Which orbitals give the best lower bound from a few operators: one Si=N bond and one lone pair of the molecule C[SiH]=N with its C–Si–N–H8 dihedral at 180°

The molecule CH₅NSi (SMILES C[SiH]=N), with its C–Si–N–H8 dihedral at 180°. Bond lengths in Å: Si–N 1.61. We keep 6 electrons in 5 localized RHF/cc-pVDZ orbitals, and freeze the other 26. Filled in the mean field: 1 = σ(Si–N), 2 = sp(N), 3 = π(Si–N). Empty: 4 = π*(Si–N), 5 = σ*(Si–N).

Let a_p and b_p remove an up and a down electron from orbital p, and E_pq = a_p†a_q + b_p†b_q. Then H = Σ h_pq E_pq + ½ Σ (pq|rs) (E_pq E_rs − δ_qr E_ps) is defined by these rounded integrals, with h_pq = h_qp and (pq|rs) = (qp|rs) = (rs|pq). Any others are set to zero. That can drop small repulsion integrals. With that and the rounding, this H is only a model of the active space. Energies are in millihartree.
h11 = −3454, h22 = −3089, h33 = −2727, h44 = −2006, h55 = −2080, h12 = −269, h15 = 516, h25 = 50, h34 = 573
(11|11) = 716, (11|22) = 506, (11|33) = 513, (11|44) = 408, (11|55) = 535, (22|22) = 690, (22|33) = 484, (22|44) = 368, (22|55) = 423, (33|33) = 480, (33|44) = 381, (33|55) = 420, (44|44) = 374, (44|55) = 375, (55|55) = 454
(12|12) = 38, (13|13) = 66, (14|14) = 18, (15|15) = 115, (23|23) = 42, (24|24) = 25, (25|25) = 23, (34|34) = 106, (35|35) = 25, (45|45) = 28
(11|12) = 21, (11|15) = −120, (11|25) = −30, (11|34) = −98, (22|12) = 47, (22|15) = −122, (22|25) = 5, (22|34) = −154, (33|12) = 22, (33|15) = −83, (33|25) = −10, (33|34) = −109, (44|12) = 10, (44|15) = −29, (44|25) = −14, (44|34) = −29, (55|12) = 14, (55|15) = −72, (55|25) = −21, (55|34) = −55
(12|15) = −18, (12|25) = −12, (12|34) = −15, (13|14) = −11, (13|23) = 25, (13|24) = −22, (13|35) = −2, (13|45) = 36, (14|23) = −12, (14|24) = 7, (14|35) = 19, (15|34) = 83, (23|24) = −30, (23|35) = −6, (23|45) = 10, (24|35) = 2, (24|45) = −11, (25|34) = −7, (35|45) = 4

E₀ is the lowest energy of this finite-basis H for 6 electrons with total spin 0. ⟨H⟩ is linear in the moments γ_pq = ⟨E_pq⟩ and Γ(pq|rs) = ⟨E_pq E_rs⟩ − δ_qr γ_ps, the spin-free one- and two-electron reduced density matrices (RDMs). As H is real, we can take the state to be real, with γ_pq = γ_qp and Γ(pq|rs) = Γ(rs|pq) = Γ(qp|sr). Minimizing ⟨H⟩ over all values of the moments that meet a chosen set of necessary conditions is a semidefinite program, and gives a lower bound (the variational 2-RDM method, or bootstrap).

Our operators are the excitations E_pq, the triplet excitations M_pq = √6 b_p†a_q, the singlet pairs S_pq = b_q a_p + b_p a_q, the triplet pairs T_pq = √6 a_q a_p, the hole pairs S† and T†, and c_p = √2 a_p and c†. The square roots only clear fractions. Averaging a state over all directions of its spin leaves γ and Γ unchanged, so we always do so, for trial states too. Then γ and Γ determine the averages of our operators' products. Normal ordering gives
⟨E_pq†E_rs⟩ = δ_pr γ_qs + Γ(qp|rs)
⟨M_pq†M_rs⟩ = 3δ_pr γ_qs − Γ(qp|rs) − 2Γ(qs|rp)
⟨S_pq†S_rs⟩ = Γ(pr|qs) + Γ(ps|qr)

The N-representability conditions that we impose are:
- Sum rules, two for the number of electrons and one for the total spin: Σ γ_pp = 6, Σ_r Γ(pq|rr) = 5γ_pq and Σ_r Γ(pr|rq) = −γ_pq.
- Box bounds: 0 ≤ γ_pp ≤ 2, 0 ≤ Γ(pp|qq) ≤ 4, and any other γ is within ±1 and Γ within ±2.
- ⟨A†A⟩ ≥ 0 for each single operator A above.
- The square O†O has ⟨O†O⟩ ≥ 0 for every real combination O of the operators in a chosen basis, so that their moment matrix ⟨A†B⟩ is positive semidefinite. It has a block for each type of operator, and the constant 1 counts as type E. Complete blocks give the P (S, T), Q (S†, T†) and G (E, M) conditions.

This H is small enough to diagonalize, so we do that first. To make a trial state, we take the main kets of the exact lowest state, and optimize and round their amplitudes. This trial state, which we don't normalize, gives an upper bound. In its kets, pq creates the singlet pair a_p†b_q† + a_q†b_p†, and pp creates a_p†b_p†.
ψ = 500|11 22 33⟩ − 84|11 22 44⟩ − 28|22 33 55⟩ + 21|11 22 34⟩ − 17|15 22 34⟩ + 11|13 22 45⟩ − 10|11 22 55⟩ − 10|11 33 44⟩ − 7|11 33 55⟩ + 7|22 44 55⟩ + 6|11 25 34⟩ + 6|15 22 44⟩ − 4|22 33 44⟩ − 3|12 33 55⟩
Its energy is U ≈ −10974.685, and its correlation energy, counted from its first ket, is 41. The orbitals hold 1.98, 2.00, 1.93, 0.07 and 0.02 electrons. By the gap we mean U minus the lower bound, and by a gain or loss a rise or fall of the lower bound. We also solve with complete blocks beforehand, and use that bound and E₀ to judge our progress and decide when to stop.

We start with these operators in the basis:
Complete blocks: S†, T†
The bound is then −11093.3.

A complete block is the same condition in any orbitals, but a few operators are not, and nor are the box bounds. We add up to 13 operators in these orbitals, and then start again in delocalized orbitals that span the same space. To set that budget, we made a first run in each set of orbitals, not shown here. Each could go past 12 operators while its gap was still large, but had to stop once it had 24 or more. They added 13 and 14 respectively. We took the smallest number, but at least 12. At each step we look for single operators or small groups that would rule out the current minimizer, and shortlist them, mainly by cheap estimates that use ψ. We try each candidate by solving again, and keep the one that raises the bound most per operator. Those that we show or work through are picked afterwards: the winner, and a sample that favours large gains and violations. Choices are made before rounding, and ties or very near ties are broken arbitrarily. Gains, losses and computed bounds follow from the rounded gaps, so a very small gain or loss shows as zero. Moments, matrix entries, weights and other diagnostics are each rounded from unrounded values, so they can disagree in the last digits, or show as zero when small. Numbers are computed in floating point unless they are called proved. Proved bounds are rounded outwards, and the windows between them come from the printed numbers, as do percentages. By the minimizer we mean the optimal moments, taken near their analytic centre if they aren't unique.

The dual solution is a certificate: it writes ⟨H⟩ as the bound plus nonnegative terms, such as weighted squares. A term's slack is its value in ψ, so the slacks add up to the gap and show where the bound, or ψ, falls short. In a tight certificate, an operator's square can therefore have a large weight only if the operator nearly annihilates ψ. A certificate's split into squares isn't unique, so squares that we quote in different places can come from different splits. If a square averages to −v at the minimizer, forcing it up to zero should raise the bound by about kv²/2, where k is its stiffness. A new operator often gains more than that, since it allows other squares too. One extra solve gives the stiffness of every square: 1/k = gᵀ(∇²Φ)⁻¹g, where g is the gradient of that average with respect to the independent moments, and Φ = −μ Σ log det is the interior-point solver's barrier, summed over the blocks and scalar inequalities, at the central path's point with μ = gap/200.

Step 1. The gap is 118.6. We try 22 candidates, and show 8.
Slack in each block or other part of the certificate, leaving out any that rounds to zero: S† 79, T† 40.
(a) The minimizer has Γ(45|45) = −1.88 (0.01 in ψ; coefficient 28 in ⟨H⟩, counting every term with this moment), γ44 = 0.10, γ55 = 0.09, Γ(44|55) = 0.16 and Γ(45|54) = −0.08. For O = M45 − M54,
⟨O†O⟩ = [3γ55 − 2Γ(44|55) − Γ(45|54)] + [3γ44 − 2Γ(44|55) − Γ(45|54)] + 6Γ(45|45) = 0.03 + 0.06 − 11.28 = −11.19, against 0.3 in ψ.
Adding M45 and M54 would give the enlarged matrix the lowest eigenvalue −5.6, whose eigenvector's square has stiffness 17, which suggests a gain of 267, except that a gain can't exceed the gap. They gain 36.0.
(b) The minimizer has Γ(14|45) = −0.13 (0.00 in ψ; coefficient 0 in ⟨H⟩), Γ(15|44) = −0.13 (−0.01 in ψ; coefficient −58 in ⟨H⟩), Γ(11|44) = 0.09 and Γ(14|41) = 0.00. For O = S14 + S45,
⟨O†O⟩ = [Γ(11|44) + Γ(14|41)] + [Γ(44|55) + Γ(45|54)] + 2[Γ(14|45) + Γ(15|44)] = 0.09 + 0.08 − 0.52 = −0.35, against 0.052 in ψ.
Adding S14 and S45 would give eigenvalue −0.17 and stiffness 430, so we expect 6.2. They gain 5.3.
Gains from other candidates: E45 and E54 → 35.5; M14 and M54 → 3.7; M15, M25 and M55 → 7.4; M15, M44 and M55 → 6.7; M25 and M55 → 3.0; S44 and S55 → 34.7.
We keep M45 and M54.

Step 2. The gap is 82.6. We try 22 candidates, and show 10.
Slack by part: M 1, S† 41, T† 41.
(a) The minimizer has Γ(15|55) = 0.19 (0.00 in ψ; coefficient −144 in ⟨H⟩) and Γ(55|55) = 0.10 (0.01 in ψ). For A = M55, B = M15 and C = M34,
⟨A†A⟩ = 3γ55 − 3Γ(55|55) = 0
⟨A†B⟩ = −3Γ(15|55) = −0.56, ⟨B†B⟩ = 3γ55 − 2Γ(11|55) − Γ(15|51) = 0.25
⟨A†C⟩ = −Γ(34|55) − 2Γ(35|54) = −0.40, ⟨B†C⟩ = −2Γ(13|45) − Γ(15|43) = 0.08, ⟨C†C⟩ = 3γ44 − 2Γ(33|44) − Γ(34|43) = 0.35
So O = A + 0.7B + 0.4C has ⟨O†O⟩ = −0.88, against 0.081 in ψ.
Adding M15, M34 and M55 would give eigenvalue −0.53 and stiffness 120, so we expect 17. They gain 9.4, though none of them helps alone.
(b) The minimizer has Γ(24|54) = 0.093 (0.00 in ψ; coefficient −22 in ⟨H⟩), Γ(44|55) = 0.17 (0.01 in ψ), Γ(22|44) = 0.27 (0.14 in ψ), γ44 = 0.15, γ55 = 0.10, Γ(24|42) = −0.12 and Γ(45|54) = −0.09. For O = M24 + M45,
⟨O†O⟩ = [3γ44 − 2Γ(22|44) − Γ(24|42)] + [3γ55 − 2Γ(44|55) − Γ(45|54)] − 6Γ(24|54) = 0.03 + 0.05 − 0.56 = −0.48, against 0.032 in ψ.
Adding M24 would give eigenvalue −0.28 and stiffness 37, so we expect 1.5. It gains 1.8. The new minimizer satisfies this square mainly by moving Γ(24|54) from 0.093 to 0.007.
Gains from other candidates: E15, E34 and E43 → 41.2; E15 and E43 → 23.3; E15, E43 and E44 → 38.7; M14 → 4.0; M14 and M53 → 10.7; M53 → 0.1; S33, S34 and S44 → 8.1; S34 and S44 → 7.6.
We keep E15, E34 and E43.

Step 3. The gap is 41.4. We try 25 candidates, and show 11.
Slack by part: single operators 0.5, E 7.7, M 0.6, S† 27.3, T† 5.3.
Terms with most slack, taking at most one from each block: the square of S11† + 0.42 S34† − 0.34 S15† + 0.22 S33† + … with weight 102 has 10; the square of E15 + 0.36 E34 + 0.24 E43 with weight 235 has 8; the square of T13† + 0.61 T35† − 0.6 T23† + 0.28 T14† + … with weight 43 has 3.6.
(a) The minimizer has Γ(34|55) = 0.12 (0.00 in ψ; coefficient −110 in ⟨H⟩), Γ(35|54) = 0.20 (0.00 in ψ; coefficient 8 in ⟨H⟩), γ55 = 0.06, Γ(33|55) = 0.04, Γ(35|53) = −0.04, Γ(44|55) = 0.07 and Γ(45|54) = −0.03. For O = M45 + 0.9 M35,
⟨O†O⟩ = [3γ55 − 2Γ(44|55) − Γ(45|54)] + 0.81[3γ55 − 2Γ(33|55) − Γ(35|53)] − 1.8[2Γ(34|55) + Γ(35|54)] = 0.07 + 0.11 − 0.79 = −0.61, against 0.052 in ψ.
Adding M35 would give eigenvalue −0.48 and stiffness 49, so we expect 5.6. It gains 4.9.
(b) The minimizer has Γ(34|44) = −0.24 (−0.02 in ψ; coefficient −58 in ⟨H⟩), Γ(33|44) = 0.06, Γ(34|43) = 0.03 and Γ(44|44) = 0.06. For O = S34 + S44,
⟨O†O⟩ = [Γ(33|44) + Γ(34|43)] + 2Γ(44|44) + 4Γ(34|44) = 0.09 + 0.12 − 0.96 = −0.75, against 0.074 in ψ.
Adding S34 and S44 would give eigenvalue −0.37 and stiffness 160, so we expect 11. They gain 6.3.
(c) The minimizer has γ33 = 1.89, γ34 = 0.00, γ44 = 0.12 and Γ(34|34) = −0.39. For O = E34 + 0.9 E44 + 0.3 E43,
⟨O†O⟩ = [γ44 + Γ(34|43)] + 0.81[γ44 + Γ(44|44)] + 0.09[γ33 + Γ(34|43)] + 1.8Γ(34|44) + 0.6Γ(34|34) + 0.54[γ34 + Γ(34|44)] = 0.15 + 0.15 + 0.17 − 0.43 − 0.23 − 0.13 = −0.32, against 0.16 in ψ.
Adding E44 would give eigenvalue −0.27 and stiffness 460, so we expect 17. It gains 13.5.
Gains from other candidates: E35 and E45 → 6.5; E44, E51 and E55 → 28.9; E51 → 10.5; M14 → 4.6; M15, M34 and M55 → 8.3; M24 → 1.7; M34 and M44 → 5.7; M41 → 0.6.
We keep E44, which counts the electrons in π*(Si–N). The new certificate has E44 in the square of E15 + 0.26 E34 + 0.21 E43 + 0.12 E44, with weight 293.

Step 4. The gap is 27.87. We try 26 candidates, and show 10.
Slack by part: single operators 1.9, E 7.3, M 0.8, S† 14.9, T† 3.0.
Terms with most slack: the square of S11† + 0.27 S34† + 0.19 S33† + 0.19 S55† + … with weight 133 has 8; the square of E15 + 0.26 E34 + 0.21 E43 + 0.12 E44 with weight 293 has 7.
(a) The minimizer has Γ(24|54) = 0.13 (0.00 in ψ; coefficient −22 in ⟨H⟩), γ44 = 0.07, γ55 = 0.05, Γ(22|44) = 0.12, Γ(24|42) = −0.06, Γ(44|55) = 0.05 and Γ(45|54) = −0.03. For O = M24 + 0.9 M45,
⟨O†O⟩ = [3γ44 − 2Γ(22|44) − Γ(24|42)] + 0.81[3γ55 − 2Γ(44|55) − Γ(45|54)] − 5.4Γ(24|54) = 0.03 + 0.06 − 0.70 = −0.61, against 0.027 in ψ.
Adding M24 would give eigenvalue −0.34 and stiffness 36, so we expect 2.1. It gains 1.00. The new minimizer satisfies this square mainly by moving Γ(24|54) from 0.13 to 0.01.
(b) The minimizer has Γ(15|34) = −0.32 (−0.17 in ψ; coefficient 166 in ⟨H⟩) and Γ(15|15) = −0.30 (−0.11 in ψ; coefficient 115 in ⟨H⟩). For A = E15, B = E34, C = E43 and D = E51,
⟨A†A⟩ = γ55 + Γ(15|51) = 0.06
⟨A†B⟩ = Γ(15|43) = 0.054, ⟨B†B⟩ = γ44 + Γ(34|43) = 0.08
⟨A†C⟩ = Γ(15|34) = −0.32, ⟨B†C⟩ = Γ(34|34) = −0.35, ⟨C†C⟩ = γ33 + Γ(34|43) = 1.94
⟨A†D⟩ = Γ(15|15) = −0.30, ⟨B†D⟩ = Γ(15|34) = −0.32, ⟨C†D⟩ = Γ(15|43) = 0.05, ⟨D†D⟩ = γ11 + Γ(15|51) = 1.96
So O = A + 0.9B + 0.3C + 0.3D has ⟨O†O⟩ = −0.15, against 0.079 in ψ.
Adding E51 would give eigenvalue −0.083 and stiffness 4100, so we expect 14. It gains 14.66.
(c) The minimizer has Γ(22|55) = 0.10, Γ(25|52) = −0.04 and Γ(44|44) = 0.07. For O = S25 − 0.9 S44,
⟨O†O⟩ = [Γ(22|55) + Γ(25|52)] + 1.62Γ(44|44) − 3.6Γ(24|54) = 0.06 + 0.11 − 0.47 = −0.30, against 0.11 in ψ.
Adding S25 and S44 would give eigenvalue −0.17 and stiffness 87, so we expect 1.3. They gain 0.62. The new minimizer satisfies this square mainly by moving Γ(24|54) from 0.13 to 0.04.
Gains from other candidates: E11 and E51 → 17.16; E25, E33 and E51 → 17.58; E33 and E51 → 17.26; E55 → 1.57; M13 → 0.05; M23 → 0.09; S25, S33 and S44 → 1.24.
We keep E51, which moves an electron from σ(Si–N) to σ*(Si–N). The new certificate has E51 in the square of E15 + 0.36 E34 + 0.17 E43 + 0.12 E51 + …, with weight 294, and its cross terms with E51 supply 71 of the coefficient 115 of Γ(15|15) in ⟨H⟩.

Step 5. The gap is 13.21. We try 25 candidates, and show 10.
Terms with most slack: the square of S34† − 0.35 S25† + 0.29 S33† + 0.29 S22† + … with weight 65 has 3.6; the square of E15 + 0.37 E34 + 0.17 E43 + 0.12 E51 + … with weight 286 has 1.8.
add | lowest eigenvector of the enlarged matrix | eigenvalue −v | eigenvector's square in ψ | k | kv²/2 | gain
1 | 0.8 E34 + 0.6 E15 + 0.2 E43 − 0.2 + … | −0.043 | 0.028 | 1500 | 1.4 | 2.41
E11 | 0.8 E34 + 0.6 E15 + 0.2 E43 − 0.1 E11 + … | −0.048 | 0.032 | 1200 | 1.4 | 2.50
E22 | 0.8 E34 + 0.6 E15 + 0.2 E43 − 0.1 E22 + … | −0.046 | 0.032 | 1200 | 1.3 | 2.44
E33 | 0.8 E34 + 0.6 E15 + 0.2 E43 − 0.1 E33 + … | −0.050 | 0.034 | 1000 | 1.3 | 2.60
E55 | 0.8 E34 + 0.5 E55 + 0.2 E15 + 0.2 E43 + … | −0.030 | 0.014 | 510 | 0.23 | 0.74
M14 | 0.7 M45 − 0.7 M14 − 0.2 M54 | −0.10 | 0.048 | 5.7 | 0.03 | 0.02
M24 | 0.7 M24 + 0.7 M45 − 0.06 M54 | −0.32 | 0.018 | 26 | 1.3 | 0.66
M35 | 0.7 M35 − 0.7 M45 + … | −0.024 | 0.024 | 100 | 0.03 | 0.09
S13, S35 | S35 − 0.06 S13 | −0.0072 | 0.014 | 15000 | 0.39 | 0.49
S25, S33, S44 | 0.7 S44 − 0.7 S25 + 0.1 S33 | −0.20 | 0.010 | 66 | 1.3 | 0.63
We keep E33, which counts the electrons in π(Si–N). The new certificate has E33 in the square of E15 + 0.51 E34 + 0.19 E43 − 0.023 E33 + …, with weight 219.

In tables, O combines the new operators, and perhaps some already in the basis, so that its square has a negative average at the minimizer.

Steps 6 to 10, showing only what we keep:
step | gap | add | O | ⟨O†O⟩ | in ψ | gain
6 | 10.61 | M24 | M24 + M45 | −0.69 | 0.032 | 1.17
7 | 9.44 | E52 | E34 + 0.2 E43 + 0.1 E51 − 0.1 E52 − 0.06 E33 | −0.011 | 0.019 | 0.87
8 | 8.57 | M35 | M35 − 0.7 M54 | −0.30 | 0.11 | 0.90
9 | 7.67 | E55 | E34 + 0.5 E55 + 0.2 E43 + 0.1 E51 − 0.06 E33 | −0.015 | 0.010 | 0.71
10 | 6.96 | E25 | E25 − 0.4 E34 − 0.1 E43 + 0.04 E52 | −0.0093 | 0.0056 | 0.55

With 13 operators added, the bound is −10981.10 and the gap is 6.41.

The sum-of-squares certificate for the conditions that we chose, rounded to rational numbers and verified in exact arithmetic, proves E₀ ≥ −10981.10. These are some of its main squares:
weight | operator | slack
313 | E15 + 0.34 E34 + 0.16 E44 + 0.15 E43 + … | 0.6
148 | S11† − 0.12 S15† + 0.1 S33† + 0.08 S55† + … | 0.3
62 | E34 + 0.22 E55 + 0.18 E43 + 0.09 E51 + … | 0.2
To see why E15 and E43 go together, note that E15|15 22 34⟩ = 2 E43|11 22 33⟩ and E15|13 22 45⟩ = −E43|11 22 33⟩. In ψ, |15 22 34⟩, |13 22 45⟩ and |11 22 33⟩ have amplitudes −17, 11 and 500, so they cancel in E15 + 0.09 E43. Its square averages to 0.0071 in ψ, against 0.022 for E15 alone.
Note that S11†|22 33 55⟩ = S55†|11 22 33⟩. These kets have amplitudes −28 and 500 in ψ, so they cancel in S11† + 0.056 S55†. Its square averages to 0.00037 in ψ, against 0.013 for S11† alone.
Note that E34|11 22 44⟩ = E43|11 22 33⟩. These kets have amplitudes −84 and 500 in ψ, so they cancel in E34 + 0.17 E43. Its square averages to 0.025 in ψ, against 0.078 for E34 alone.

With the trial state, we have proved −10981.10 ≤ E₀ ≤ −10974.68, a window of 6.42, or 16% of ψ's correlation energy. Our earlier diagonalization gave E₀ ≈ −10974.86, so the lower bound is off by 6.24 and the upper by 0.18.

Now take delocalized orbitals. In terms of the first set of orbitals χ, they are:
1 = σ(Si–N) + sp(N) ≈ 0.91χ1 + 0.42χ2
2 = σ(Si–N) − sp(N) ≈ 0.42χ1 − 0.91χ2
3 = π(Si–N) ≈ χ3
4 = π*(Si–N) ≈ χ4
5 = σ*(Si–N) ≈ χ5
The integrals are rounded afresh, so E₀ may change a little:
h11 = −3595, h22 = −2948, h33 = −2727, h44 = −2006, h55 = −2080, h12 = 32, h15 = 489, h25 = 173, h34 = 573
(11|11) = 715, (11|22) = 555, (11|33) = 525, (11|44) = 409, (11|55) = 526, (22|22) = 593, (22|33) = 472, (22|44) = 368, (22|55) = 432, (33|33) = 480, (33|44) = 381, (33|55) = 420, (44|44) = 374, (44|55) = 375, (55|55) = 454
(12|12) = 87, (13|13) = 81, (14|14) = 24, (15|15) = 98, (23|23) = 27, (24|24) = 19, (25|25) = 41, (34|34) = 106, (35|35) = 25, (45|45) = 28
(11|12) = 11, (11|15) = −136, (11|25) = −27, (11|34) = −120, (22|12) = −45, (22|15) = −94, (22|25) = −53, (22|34) = −133, (33|12) = −3, (33|15) = −79, (33|25) = −26, (33|34) = −109, (44|12) = 9, (44|15) = −32, (44|34) = −29, (55|12) = 33, (55|15) = −74, (55|25) = −11, (55|34) = −55
(12|15) = 9, (12|25) = 10, (12|34) = 31, (13|14) = −27, (13|23) = −7, (13|24) = 23, (13|35) = −4, (13|45) = 37, (14|23) = 13, (14|24) = −7, (14|35) = 18, (14|45) = −5, (15|25) = 36, (15|34) = 73, (23|24) = −13, (23|35) = 5, (23|45) = 6, (24|35) = 6, (24|45) = 10, (25|34) = 41, (35|45) = 4

As before, we first diagonalize H, solve with complete blocks, and make a trial state:
ψ = 500|11 22 33⟩ − 84|11 22 44⟩ + 24|11 22 34⟩ − 21|22 33 55⟩ − 14|11 33 55⟩ − 13|11 25 34⟩ − 13|15 22 34⟩ − 10|11 22 55⟩ − 10|11 33 44⟩ + 10|12 33 55⟩ + 10|13 22 45⟩ + 5|11 23 45⟩ − 5|22 33 44⟩ + 5|22 44 55⟩ + 4|11 25 44⟩ + 4|15 22 44⟩ + 3|11 44 55⟩ − 3|12 44 55⟩
Its energy is U ≈ −10975.215, and its correlation energy, counted from its first ket, is 41. The orbitals hold 1.99, 1.99, 1.93, 0.07 and 0.02 electrons.

With the same starting basis, the bound is −11093.2.

Step 1. The gap is 118.0. We try 22 candidates, and show 8.
Terms with most slack: the square of S11† + 0.85 S44† + 0.83 S55† − 0.78 S15† + … with weight 12 has 47; the square of T13† + 0.61 T23† + 0.28 T14† − 0.25 T45† + … with weight 109 has 28.
(a) The minimizer has Γ(25|44) = −0.12 (−0.01 in ψ; coefficient 0 in ⟨H⟩), Γ(44|55) = 0.16 (0.01 in ψ), Γ(24|45) = −0.12 (0.00 in ψ; coefficient 20 in ⟨H⟩), γ44 = 0.10, Γ(22|44) = 0.15, Γ(24|42) = −0.04 and Γ(45|54) = −0.08. For O = M24 − M54,
⟨O†O⟩ = [3γ44 − 2Γ(22|44) − Γ(24|42)] + [3γ44 − 2Γ(44|55) − Γ(45|54)] + 2[Γ(24|45) + 2Γ(25|44)] = 0.04 + 0.06 − 0.72 = −0.62, against 0.16 in ψ.
Adding M24 and M54 would give eigenvalue −0.30 and stiffness 59, so we expect 2.7. They gain 3.3.
(b) The minimizer has Γ(45|45) = −1.88 (0.01 in ψ; coefficient 28 in ⟨H⟩) and γ55 = 0.08. For O = M45 − M54,
⟨O†O⟩ = [3γ55 − 2Γ(44|55) − Γ(45|54)] + [3γ44 − 2Γ(44|55) − Γ(45|54)] + 6Γ(45|45) = 0.00 + 0.06 − 11.28 = −11.22, against 0.3 in ψ.
Adding M45 and M54 would give eigenvalue −5.6 and stiffness 17, so we expect 267, except that a gain can't exceed the gap. They gain 35.9.
Gains from other candidates: E15, E25 and E43 → 27.9; E15, E34 and E43 → 27.4; E15 and E43 → 19.1; E45 and E54 → 35.5; S35 and S45 → 2.3; S44 and S55 → 34.6.
We keep M45 and M54.

Step 2. The gap is 82.1. We try 22 candidates, and show 11.
Slack by part: M 1, S† 40, T† 41.
(a) The minimizer has Γ(15|44) = −0.11 (−0.01 in ψ; coefficient −64 in ⟨H⟩), Γ(44|55) = 0.17 (0.01 in ψ), Γ(14|45) = −0.09 (0.00 in ψ; coefficient −10 in ⟨H⟩), γ44 = 0.141, Γ(11|44) = 0.20, Γ(14|41) = −0.07 and Γ(45|54) = −0.09. For O = M14 − 0.9 M54,
⟨O†O⟩ = [3γ44 − 2Γ(11|44) − Γ(14|41)] + 0.81[3γ44 − 2Γ(44|55) − Γ(45|54)] + 1.8[Γ(14|45) + 2Γ(15|44)] = 0.09 + 0.14 − 0.56 = −0.33, against 0.13 in ψ.
Adding M14 would give eigenvalue −0.26 and stiffness 77, so we expect 2.6. It gains 2.9.
(b) The minimizer has Γ(25|44) = −0.12 (−0.01 in ψ; coefficient 0 in ⟨H⟩), Γ(24|45) = −0.12 (0.00 in ψ; coefficient 20 in ⟨H⟩), Γ(22|44) = 0.22 and Γ(24|42) = −0.07. For O = M24 − 0.9 M54,
⟨O†O⟩ = [3γ44 − 2Γ(22|44) − Γ(24|42)] + 0.81[3γ44 − 2Γ(44|55) − Γ(45|54)] + 1.8[Γ(24|45) + 2Γ(25|44)] = 0.05 + 0.14 − 0.65 = −0.46, against 0.13 in ψ.
Adding M24 would give eigenvalue −0.32 and stiffness 40, so we expect 2.0. It gains 2.6.
(c) The minimizer has Γ(15|34) = −0.59 (−0.14 in ψ; coefficient 146 in ⟨H⟩) and Γ(34|44) = −0.21 (−0.02 in ψ; coefficient −58 in ⟨H⟩). For A = E15, B = E34, C = E44 and D = E43,
⟨A†A⟩ = γ55 + Γ(15|51) = 0.06
⟨A†B⟩ = Γ(15|43) = −0.03, ⟨B†B⟩ = γ44 + Γ(34|43) = 0.16
⟨A†C⟩ = Γ(15|44) = −0.11, ⟨B†C⟩ = Γ(34|44) = −0.21, ⟨C†C⟩ = γ44 + Γ(44|44) = 0.22
⟨A†D⟩ = Γ(15|34) = −0.59, ⟨B†D⟩ = Γ(34|34) = −0.46, ⟨C†D⟩ = γ34 + Γ(34|44) = −0.24, ⟨D†D⟩ = γ33 + Γ(34|43) = 1.88
So O = A + 0.8B + 0.7C + 0.5D has ⟨O†O⟩ = −0.82, against 0.27 in ψ.
Adding E15, E34, E43 and E44 would give eigenvalue −0.35 and stiffness 400, so we expect 25. They gain 35.6.
Gains from other candidates: E15, E25 and E43 → 24.3; E15, E34 and E43 → 25.3; E15 and E43 → 15.8; M23 → 0.5; M25, M34 and M44 → 7.7; M25 and M55 → 4.1; M34, M44 and M55 → 5.1; S34 and S44 → 6.7.
We keep E15, E34, E43 and E44.

Step 3. The gap is 46.5. We try 28 candidates, and show 9.
Slack by part: single operators 0.7, E 5.9, M 0.8, S† 22.7, T† 16.4.
Terms with most slack: the square of T23† − 0.15 T45† + 0.14 T13† + 0.08 T35† + … with weight 118 has 10; the square of S11† + 0.89 S12† + 0.44 S22† + 0.27 S34† + … with weight 92 has 9; the square of E15 + 0.38 E34 + 0.2 E43 + 0.14 E44 with weight 235 has 6.
(a) The minimizer has Γ(24|54) = −0.13 (0.00 in ψ; coefficient 20 in ⟨H⟩), γ44 = 0.10, γ55 = 0.07, Γ(22|44) = 0.13, Γ(24|42) = −0.04, Γ(44|55) = 0.10 and Γ(45|54) = −0.06. For O = M24 − M45,
⟨O†O⟩ = [3γ44 − 2Γ(22|44) − Γ(24|42)] + [3γ55 − 2Γ(44|55) − Γ(45|54)] + 6Γ(24|54) = 0.08 + 0.07 − 0.78 = −0.63, against 0.042 in ψ.
Adding M24 would give eigenvalue −0.38 and stiffness 44, so we expect 3.2. It gains 3.7.
(b) The minimizer has Γ(25|34) = −0.56 (−0.12 in ψ; coefficient 82 in ⟨H⟩), γ33 = 1.90, Γ(25|43) = 0.00, Γ(25|52) = −0.02, Γ(34|34) = −0.39 and Γ(34|43) = 0.02. For O = E25 + 0.5 E34 + 0.4 E43,
⟨O†O⟩ = [γ55 + Γ(25|52)] + 0.25[γ44 + Γ(34|43)] + 0.16[γ33 + Γ(34|43)] + Γ(25|43) + 0.8Γ(25|34) + 0.4Γ(34|34) = 0.05 + 0.03 + 0.31 + 0.00 − 0.45 − 0.16 = −0.22, against 0.14 in ψ.
Adding E25 would give eigenvalue −0.21 and stiffness 480, so we expect 11. It gains 18.4.
Gains from other candidates: E22 → 2.3; E25, E51 and E52 → 34.3; E51 → 7.0; E52 → 10.2; M13 → 0.3; M14 → 1.3; S24 and S45 → 2.0.
We keep E25, which moves an electron from σ*(Si–N) to σ(Si–N) − sp(N). Since E25 puts an electron into the nearly full σ(Si–N) − sp(N), it nearly annihilates ψ, and its square averages to only 0.010 there. The new certificate has E25 in the square of E15 + 0.57 E25 + 0.3 E34 + 0.24 E43 + …, with weight 220, and its cross terms with E25 supply 60 of the coefficient 82 of Γ(25|34) in ⟨H⟩.

Step 4. The gap is 28.07. We try 25 candidates, and show 6.
Terms with most slack: the square of S11† + 0.86 S12† + 0.45 S22† + 0.31 S34† + … with weight 88 has 9; the square of E15 + 0.57 E25 + 0.3 E34 + 0.24 E43 + … with weight 220 has 7.
add | eigenvector | −v | in ψ | k | kv²/2 | gain
E22, E51, E52 | 0.7 E34 + 0.5 E15 + 0.4 E25 + 0.2 E43 + … | −0.15 | 0.064 | 830 | 9.3 | 18.42
E33 | 0.7 E34 + 0.5 E25 + 0.5 E15 − 0.1 E33 + … | −0.045 | 0.052 | 2100 | 2.1 | 3.00
E51 | 0.7 E15 + 0.6 E34 + 0.4 E25 + 0.2 E51 + … | −0.052 | 0.033 | 5500 | 7.4 | 9.60
M24 | 0.7 M45 − 0.7 M24 − 0.2 M54 | −0.37 | 0.034 | 18 | 1.2 | 0.81
M31 | 0.8 M45 − 0.6 M54 + 0.2 M31 | −0.0076 | 0.10 | 410 | 0.01 | 0.05
S25, S44 | 0.8 S25 + 0.6 S44 | −0.20 | 0.058 | 41 | 0.82 | 0.49
We keep E51, which moves an electron from σ(Si–N) + sp(N) to σ*(Si–N). The new certificate has E51 in the square of E15 + 0.6 E25 + 0.32 E34 + 0.12 E51 + …, with weight 222, and its cross terms with E51 supply 52 of the coefficient 98 of Γ(15|15) in ⟨H⟩.

Steps 5 to 9, showing only what we keep:
step | gap | add | O | ⟨O†O⟩ | in ψ | gain
5 | 18.47 | E52 | E34 + 0.8 E25 + 0.3 E43 + 0.2 E52 | −0.058 | 0.071 | 6.24
6 | 12.23 | E33 | E34 + 0.2 E43 − 0.1 E33 + 0.1 E51 + 0.1 E52 | −0.043 | 0.022 | 2.78
7 | 9.45 | M24 | M24 − M45 | −0.79 | 0.042 | 0.87
8 | 8.58 | M35 | M35 − 0.7 M54 | −0.31 | 0.11 | 0.73
9 | 7.85 | M13 | M35 − 0.9 M13 − 0.5 M54 | −0.11 | 0.047 | 1.10

With 13 operators added, the bound is −10981.97 and the gap is 6.75.

The sum-of-squares certificate for the conditions that we chose, rounded to rational numbers and verified in exact arithmetic, proves E₀ ≥ −10981.97. These are some of its main squares:
weight | operator | slack
292 | E15 + 0.32 E34 + 0.18 E25 + 0.13 E43 + … | 0.5
136 | E25 + 0.27 E34 + 0.13 E44 + 0.11 E43 + … | 0.1
70 | E34 + 0.19 E43 − 0.06 E33 + 0.06 E51 + … | 0.4
Note that E15|15 22 34⟩ = 2 E43|11 22 33⟩ and E15|13 22 45⟩ = −E43|11 22 33⟩. In ψ, |15 22 34⟩, |13 22 45⟩ and |11 22 33⟩ have amplitudes −13, 10 and 500, so they cancel in E15 + 0.072 E43. Its square averages to 0.0047 in ψ, against 0.015 for E15 alone.

With the trial state, we have proved −10981.97 ≤ E₀ ≤ −10975.21, a window of 6.76, or 16% of ψ's correlation energy. Our earlier diagonalization gave E₀ ≈ −10975.31, so the lower bound is off by 6.66 and the upper by 0.10.

Each set of orbitals has its own trial state, and complete blocks would leave them gaps of 1.335 and 1.247. So to compare them, we give how far each gap is above that:
operators added, at most | localized orbitals | delocalized orbitals
0 | 117.3 | 116.8
3 | 81.3 | 80.9
5 | 40.1 | 80.9
8 | 9.27 | 17.22
10 | 7.23 | 8.20
13 | 5.07 | 5.50